The ground-state spin of Fe₉ as a ring of 3 diamonds

All 9 sites are Fe³⁺ (s = 5/2). H = Σ J Sᵢ·Sⱼ over 15 bonds (model values, cm⁻¹):
J = 50 on 1–2, 1–3, 1–8, 1–9, 2–4, 3–4, 4–5, 4–6, 5–7, 6–7, 7–8, 7–9
J = 10 on 2–3, 5–6, 8–9
Without diagonalizing, which total spin from 1/2 to 45/2 has the least energy E(S)? M is the total Sᶻ.

Bounds are rounded outwards (lower ones down, upper ones up). Differences and the percentage come from the printed bounds.

Lieb–Mattis fails on the loop 1–2–3–1, with its 3 antiferromagnetic bonds. A best collinear state turns 2, 3, 5, 6, 8, 9 down and frustrates 2–3, 5–6, 8–9, for an energy −3937.5 + 2×187.5 = −3562.5 and |M| = 15/2.

S(A) sums the spins on the sites A, and a ⊗ b → c gives the sizes of two spins and of their sum. In a coupled state Sᵢ acts as gᵢS(A) (projection theorem), with g = 1 at first. Joining A to B adds the energy K times the product S(A)·S(B), where K = Σ J gᵢgⱼ over the bonds between them:
  Align S(1,7) to 5: g = 1/2.
  Align S(2,3,5,6) to 10: g = 1/4, inner bonds 2×10×6.25 = 125.
  Align S(8,9) to 5: g = 1/2, inner bonds 10×6.25 = 62.5.
  S(2,3,5,6) with S₄, 10 ⊗ 5/2 → 15/2: product (63.75 − 110 − 8.75)/2 = −27.5, K = 4×50×(1/4) = 50, energy −1375; g scales by (110 − 27.5)/63.75 = 22/17 and −5/17.
  S(2…6) with S(8,9), 15/2 ⊗ 5 → 25/2: product (168.75 − 63.75 − 30)/2 = 37.5, K = 0, energy 0; g scales by (63.75 + 37.5)/168.75 = 3/5 and 2/5.
  S(1,7) with S(2…6,8,9), 5 ⊗ 25/2 → 15/2: product (63.75 − 30 − 168.75)/2 = −67.5, K = 4×50×(33/170)×(1/2) + 4×50×(1/5)×(1/2) = 670/17, energy −45225/17.
So min E ≤ 125 + 62.5 − 1375 − 45225/17 < −3847.7, with S = 15/2. A matrix-product state certifies E(15/2) ≤ −3903.2. Any sector with a lower bound above that is out.

Split H − 350M into solvable pieces and their symmetry images, whose minima add up to a lower bound. M′ is a piece's own M:
  22.5 S₁·S(2,8) − 78.75M′ is least at 5/2 ⊗ 5 → 5/2: 22.5×(−15) − 78.75×(5/2) = −534.375 [12 images]
  2.5 S(1,2,3)² − 17.5M′ is least at spin 5/2: 2.5×8.75 − 17.5×(5/2) = −21.875; likewise S(1,8,9)², S(2,3,4)², S(4,5,6)², S(5,6,7)² and S(7,8,9)²
Bonds in several pieces get their full J: 2×22.5 + 5 = 50 on 1–2; 2×5 = 10 on 2–3 (and bonds equivalent by symmetry). The pieces' fields total 4×78.75 + 2×17.5 = 350 on every site. Subtract the squares' s(s+1) terms, 393.75. The sum is −12×534.375 − 6×21.875 − 393.75 = −6937.5, so at M = S, E(S) ≥ −6937.5 + 350S. That reaches −3903.2 at S ≈ 8.67, and excludes S ≥ 19/2.

A moment bound minimizes ⟨H⟩ requiring only ⟨O†O⟩ ≥ 0 for spin polynomials O of a given degree (at degree 3, scalars and vectors on connected sites), and that S² acts as S(S+1) in the moments used. Optimality adds two facts about a sector's lowest state: ⟨[H, Sᵢ·Sⱼ×Sₖ]⟩ = 0, and ⟨[O, [H, O]]⟩ ≥ 0 for O = Σ c Sᵢ·Sⱼ. Certified bounds on E(S) (costs are for S = 15/2), with a dash where one wasn't run:
S | multiplets | degree 1 (5 moments, <0.1 s) ≥ | degree 2 (52, <0.1 s) ≥ | + optimality (52, 0.1 s) ≥ | + degree 3 (192, 0.3 s) ≥ | trial ≤
1/2 | 26,775 | −3086.1 | – | – | – | –
3/2 | 50,904 | −3332.3 | – | – | – | –
5/2 | 70,146 | −3570.4 | – | – | – | –
7/2 | 83,000 | −3808.3 | −3109.1 | – | – | –
9/2 | 88,900 | −4047.3 | −3304.4 | – | – | –
11/2 | 88,200 | −4288.5 | −3504.7 | – | – | –
13/2 | 82,005 | −4533.9 | −3706.4 | −3706.3 | −3705.0 | −3701.4
15/2 | 71,904 | −4775.7 | −3904.6 | −3904.4 | −3903.3 | −3903.2
17/2 | 59,661 | −4954.2 | −3621.0 | −3619.3 | −3613.7 | −3612.9
The spins not listed are already excluded.

Degree 1 removes S = 1/2 to 7/2; degree 2 removes S = 9/2, 11/2, 13/2 and 17/2. E(15/2) is enclosed to 0.1 cm⁻¹ (0.0026% of 3903.2). So the ground state has S = 15/2, as the collinear state suggests. The lowest level of another spin lies between −3705 + 3903.2 = 198.2 and −3701.4 + 3903.3 = 201.9 cm⁻¹ higher.

Uncertified mean ⟨Sᶻᵢ⟩ at M = S = 15/2 in the last relaxation (trial state in brackets): −2.17 (−2.17) on {1,4,7}, 2.33 (2.33) on {2,3,5,6,8,9}. Over all sites they add up to M, apart from rounding.